Temple and Schur bounds for Cr₄ as a square with coupled diagonals

All 4 sites are Cr³⁺ (s = 3/2). H = Σ J Sᵢ·Sⱼ over 6 bonds (model values, cm⁻¹):
J = 12 on 1–3, 2–4
J = 9 on 2–3
J = 8 on 1–2, 1–4
J = 7 on 3–4
Bound E(S), the lowest energy of total spin S, and find the ground state's spin.

Bounds are rounded outwards (lower ones down, upper ones up), and the terms of Schur's sum are rounded up. Errors and differences come from the printed numbers.

With S(…) summing spins, H is H₀ = 12 S₁·S₃ + 12 S₂·S₄ + 8 S(1,3)·S(2,4) plus V = S₂·S₃ − S₃·S₄. If S(1,3) and S(2,4) have spins a and b, H₀ has Kambe's levels ε = 2 a(a+1) + 2 b(b+1) + 4 S(S+1) − 90. Piece by piece,
  S₂·S₃ ≥ −(3/2)×(3/2 + 1) = −3.75
  −S₃·S₄ ≥ −(3/2)×(3/2) = −2.25
So V ≥ −3.75 − 2.25 = −6.

By Weyl, a sector's nth level is at least its nth ε − 6; ρ is this bound for n = 2. Its first Kambe state has ⟨H⟩ = η ≥ E, where each bond of V adds J × projection factors × the dot product of the groups it joins. V's squared elements w to other states follow from 6j symbols, and only nonzero ones are listed. Temple gives E ≥ η − Σw/(ρ − η) if η < ρ. The Schur complement gives E ≥ L if L < ρ and Σ w/(ε − 6 − L) ≤ η − L.

S = 0, 4 multiplets: (a, b) = (0, 0) at ε = −90, (1, 1) at −82, (2, 2) at −66, (3, 3) at −42.
  η = −90 + 0 + 0 = −90, and ρ = −88.
  To (1, 1) at −82: w = (1 + 1)²×75/16 = 18.75
  Temple: E ≥ −90 − 18.75/2 ≥ −99.38, worse than Weyl's −96.
  Schur: L = −93.45 works, as 18.75/5.45 ≤ 3.441 ≤ 3.45.

S = 1, 9 multiplets: (a, b) = (0, 1) at ε = −78, (1, 0) at −78, (1, 1) at −74, (1, 2) at −66, …
  η = −78 + 0 + 0 = −78. The lowest ε is degenerate, so Weyl's E ≥ −84 stands.

Diagonalization certifies −91.95611 ≤ E(0) ≤ −91.95610. Errors from that upper end, relative to η − E ≈ −90 + 91.9561 = 1.9561, with Schur and Ritz keeping the lowest Kambe states exactly:
  Weyl: ≥ −96 (207%)
  Temple: ≥ −99.38 (380%)
  1 state: ≥ −93.45 (76%), ≤ −90 (100%)
  2 states: ≥ −91.975 (0.97%), ≤ −91.894 (3.2%)
  3 states: ≥ −91.95614 (<0.01%), ≤ −91.95595 (<0.01%)
Second-order perturbation theory, −90 − 18.75/8 ≈ −92.34, is too low by 20% of η − E.

For other spins Weyl gives E(2) ≥ −64 from (1, 1), E(3) ≥ −32 from (1, 2), E(4) ≥ 8 from (2, 2), and no less for the rest. So S = 0 is lowest, by between −84 + 91.9561 = 7.9561 and −78 + 91.95611 = 13.95611 cm⁻¹.